Delsarte–Yudin bounds for 84 quaternionic lines on ℍP³ with the Gaussian core exp(−8r²)

N = 84 lines in quaternionic 4-space act as classical particles. Unit vectors x and y have the distance r = √(1 − |⟨x,y⟩|²). The energy E sums exp(−8r²) over all 3486 pairs, and E₀ is its minimum.

Bounds are rounded outwards (lower ones down, upper ones up). Gaps come from the printed bounds.

With t = |⟨x,y⟩|², a pair has f(t) = exp(8t − 8). The zonal polynomials of ℍP³ are P₁ = (4t − 1)/3, P₂ = (15t² − 9t + 1)/7, P₃ = (55t³ − 55t² + 15t − 1)/14, P₄ = (1001t⁴ − 1430t³ + 660t² − 110t + 5)/126, … By the addition theorem, each structure factor S_k = 1 + (1/42) Σ_pairs P_k(t) is a sum of squares. For h = Σ c_k P_k,
E = 3528 c₀ − 42 h(1) + Σ_pairs (f − h) + 42 Σ_(k≥1) c_k S_k,
so E₀ ≥ 3528 c₀ − 42 h(1) if h ≤ f and c₁, c₂, … ≥ 0.

Where should h touch f? The uniform moments are ⟨t^j⟩ = 1/4, 1/12, 1/30, … If S₁ to S_m vanished, a particle's 83 partners would have Σ t^j = 84⟨t^j⟩ − 1 = 20, 6, 9/5, … up to j = m. Rule m, the Gauss or Radau quadrature for these sums, puts w partners at each root t of a polynomial. As f's derivatives are nonnegative, its Hermite interpolant there is an h ≤ f. Each has c_k ≥ 0, and proves E₀ ≥ 42 Σ w f. The last column is the rule's own 1 + Σ w P_(m+1)(t), which no real configuration can make negative. All entries are calculated from the unrounded t and w.
m | polynomial | t (w) | f(t) | lower bound | S_(m+1)
1 | 83t − 20 | 0.241 (83) | 0.002306 | 8.03 | −2.5
2 | t(10t − 3) | 0 (16.33), 3/10 (66.67) | 0.0003355, 0.003698 | 10.584 | 0
The rule for m = 3 is the same. Rule 2 has S₄ = 2.1, S₅ = 0.42, S₆ = 1.2, S₇ = 0.91, S₈ = 1.1, and nothing negative up to k = 14, so by duality those degrees add nothing.

For an explicit h of degree 2, round the nodes to 0, 0.3, 0.3 (doubled where h is tangent). Calculated unrounded and shown to 6 decimals, f's divided differences are
order 0: 0.000335, 0.003698, 0.003698
order 1: 0.011208, 0.029583
order 2: 0.06125
h = 0.000335 + 0.011208t + 0.06125t(t − 0.3)
= 0.000335 − 0.007167t + 0.06125t²
= 0.003648 + 0.022187 P₁ + 0.028583 P₂.
Here f − h = t(t − 0.3)² f⁽³⁾(ξ)/6 ≥ 0, h(1) = 0.054418 and E₀ ≥ 10.58.

The best of 427 numerical descents has, numerically, 84 inequivalent sites, with t from 0.0001 to 0.399. Its verified energy gives 10.584 ≤ E₀ ≤ 11.063. Random positions average 19.691, so the correlation energy (the amount that the upper bound saves) is 8.628. Relative to the correlation energy, the gap is 35% at degree 1 and 5.6% at 2.

Of the remaining gap of 0.479, Σ (f − h) supplies 96.7% (all shares are uncertified, and from unrounded values). Here the trial's pairs are assigned to the relaxed optimum's nearest shell in t:
r | partners, relaxed | partners, trial | share of gap
0.837 | 66.7 | 65.02 | 65.5%
1.000 | 16.3 | 17.98 | 31.2%
The S_k supply 3.3%. Forbidding P_k at degree 2 adds the last column to the relative gap. A 0 means zero within the solvers' tolerance.
k | c_k | relaxed S_k | trial S_k | share of gap | loss
1 | 0.0222 | 0 | 0.0012 | 0.2% | 109%
2 | 0.0286 | 0 | 0.012 | 3.1% | 30%

No slack term can exceed the gap, so a ground state has every r ≥ 0.27 (by interval bounds on the last f − h; the trial's least is 0.775).